Bounds from closed walks for the Hubbard model on a chain with hexagons and four sites per cell at n = 1

Spin-½ electrons move on an infinite one-dimensional lattice with sites A, B, C and D in each cell. Each cell's bonds, with the far end's cell offset in brackets, are of three types:
  α: A–D, B–C, with t = 1
  β: C–D, A–B(1), with t = 1
  γ: B–C(1), D–A(1), with t = 2
Each site has three bonds.

  H = −Σ_bonds t T_ij + Σ_sites U d_i,

with T_ij = Σ_σ (c†_iσ c_jσ + h.c.), n_i = n_i↑ + n_i↓ and d_i = n_i↑ n_i↓. Here U = 4. There is n = 1 electron per site, and e is the ground-state energy per site. What do closed walks prove about e and ⟨d⟩?

Bounds are rounded outwards (lower ones down, upper ones up). Gaps come from the printed bounds, as does the percentage after “at least”, which is rounded down.

The Langer–Mattis bound. The lattice is bipartite, with A and C on one side and B and D on the other, so averaging over particle–hole conjugation makes every ⟨n_iσ⟩ = ½. Then b_iσ = (2n_i,−σ − 1)c_iσ has {b, b†} = 1 and ⟨{c, b†}⟩ = 0, so c and b obey Pauli's principle as two orbitals would. Since d = (c†b + b†c)/4 + n_σ/2, H is quadratic in them apart from U/4 per site, and a level ε of the hopping matrix gives the block [[ε, 0.5], [0.5, 0]] for each spin. Filling the negative levels gives
  e ≥ 1 − avg √(ε² + 1),
where avg is the mean over that matrix's spectrum. The Fermi sea in a staggered magnetic field ±Δ has ⟨d_i⟩ = ¼ − m_i², m_i being its staggered shift of ⟨n_i↑⟩. With |U|m² ≥ 2Δm − Δ²/|U|,
  e ≤ 1 + Δ²/4 − avg √(ε² + Δ²).

At wave number k the levels solve ε⁴ − (12 + 8 cos k)ε² + 34 + 38 cos k − 8 cos 3k = 0. Let w count the walks of j steps to each site, weighted by the product of their t. Then Σw², averaged over the start, is M_2j = avg ε^2j.
  From A (and likewise B, C and D), by j:
    1: 2 on D(−1); 1 on D, B(1). Σw² = 6.
    2: 6 on A; 2 on A(−1), C(−1), A(1), C(2); 1 on C, C(1). Σw² = 54.
    3: 16 on D(−1); 11 on D, B(1); 5 on B; 4 on B(−2), D(−2), B(−1), B(2); 3 on D(1); 2 on D(2). Σw² = 600.
    4: 54 on A; 29 on A(−1), A(1); 28 on C(−1), C(2); 24 on C, C(1); 8 on A(−2), C(−2), A(2), C(3); 4 on A(−3), A(3). Σw² = 7606.
    5: 165 on D(−1); 136 on D; 134 on B(1); 101 on B; 84 on B(−1); 74 on D(−2); 73 on B(2); 69 on D(1); 68 on B(−2); 44 on D(2); 20 on D(−3); 16 on B(−3), B(3); 12 on D(3); 8 on D(−4); 4 on B(4). Σw² = 104196.
    6: 600 on A; 414 on A(−1), A(1); 405 on C, C(1); 385 on C(−1), C(2); 198 on A(−2), A(2); 174 on C(−2), C(3); 104 on A(−3), A(3); 36 on C(−3), C(4); 24 on A(−4), A(4); 8 on C(−4), C(5). Σw² = 1491756.
So M_2 = 6, M_4 = 54, M_6 = 600, M_8 = 7606, M_10 = 104196 and M_12 = 1491756.

In x = ε², the square root has negative even derivatives and positive odd ones. So Gauss's quadrature overestimates its mean, and Radau's, with an extra node at x = 0, underestimates it.
  One Gauss node, at M_2: e ≥ 1 − √(6 + 1) ≥ −1.6458.
  One Radau node, at M_4/M_2 = 9 with weight M_2²/M_4 = 2/3, and Δ = 1.1: 1 + 0.3025 − (1/3) × 1.1 − (2/3)√(9 + 1.21) gives e ≤ −1.1943.
More nodes are zeros of the orthogonal polynomials P_(j+1) = εP_j − a_j P_(j−1), with a_j = 6, 3, 19/3, 229/57, 42977/13053, ≈3.5621. Numbers marked ≈ are rounded from exact fractions, which the later steps use. An equation with ≈ has rounded coefficients, and the nodes solve the exact one. Each sum is of weight × square root, and its bound is certified from unrounded values.
  Gauss, to M_6: 3x² − 46x + 114 = 0 at 3.10840 and 12.22493; 0.68282 × 2.02692 + 0.31718 × 3.63661 ≈ 2.53748, so e ≥ −1.5375.
  Radau, to M_8, Δ = 0.88: 57x² − 1103x + 4227 = 0 at 5.26452 and 14.08636; 0.16253 × 0.88000 + 0.65711 × 2.45742 + 0.18036 × 3.85497 ≈ 2.45310, so e ≤ −1.2595.
  Gauss, to M_10: 2061x³ − 46668x² + 256889x − 257862 = 0 at 1.28803, 6.56961 and 14.78573; 0.32269 × 1.51262 + 0.53920 × 2.75129 + 0.13811 × 3.97313 ≈ 2.52033, so e ≥ −1.5204.
  Radau, to M_12, Δ = 0.79: x³ − 26.205x² + 193.57x − 389.27 ≈ 0 at 3.29857, 7.82455 and 15.08236; 0.11029 × 0.79000 + 0.40417 × 1.98057 + 0.36599 × 2.90666 + 0.11955 × 3.96314 ≈ 2.42522, so e ≤ −1.2691.
Walks of 16 steps give −1.5179 ≤ e ≤ −1.2721, and of 24 steps give −1.5172 ≤ e ≤ −1.2736, and of 32 steps give −1.5171 ≤ e ≤ −1.2738, in <0.1 s. By Radau's rule the lower formula is at most −1.5170.

Anderson's bound instead spreads one cell of H − μN over equivalent terms of an operator h on the sites A0 B0 B1 C1 D1 C2, numbered from 1, and takes its lowest level over all particle numbers. Sites are named by position, so B1 is site B of cell 1. The best weights, at μ = 2, round to
  h = −2 T_34 − 2(T_13 + T_45)/2 − 4(T_24 + T_36)/2 − 0.12(d_1 + d_5)/2 + 2.78(d_2 + d_6)/2 + 13.34(d_3 + d_4)/2 + 0.06(n_1 + n_5)/2 − 1.39(n_2 + n_6)/2 − 6.67(n_3 + n_4)/2.
With 0, 1, 2, … electrons the lowest levels are about 0.00, −6.22, −10.91, −12.84, −14.452, −14.457, −14.467, −14.457, −14.452, −12.84, −10.91, −6.22, 0.00. The proved minimum gives e ≥ [−14.4667 + 2 × 4]/4 ≥ −1.6167.
Below, U varies, and the best bounds' gap is relative to |upper bound|.
U | Langer–Mattis | cluster | upper bound | gap
1 | −2.0325 | −2.2101 | −2.0095 | 1.1%
2 | −1.8346 | −1.9918 | −1.7598 | 4.3%
4 | −1.5171 | −1.6167 | −1.2738 | 19%
8 | −1.0934 | −1.0874 | −0.7176 | 52%
16 | −0.6697 | −0.5927 | −0.3706 | 60%
The cluster is better at U = 8 and 16. At large U the two formulas tend to −12/|U| and −6/|U|.

At U = 4, a matrix-product state of bond dimension 100 improves the upper bound to −1.4349, so at least 66% of the gap between the two 32-step bounds lies on the upper side. Thus −1.5171 ≤ e ≤ −1.4349. The lower bound comes from walks of 32 steps, by a separate certificate that is not shown. Since e is concave in U with slope ⟨d⟩, the chord to U = 8 gives ⟨d⟩ ≥ (−1.0874 + 1.4349)/4 ≥ 0.086, and that to U = 1 gives ⟨d⟩ ≤ (−1.4349 + 2.0325)/3 ≤ 0.200. Uncertified, the lower formula's slope is 0.137, and the best trial state has 0.157.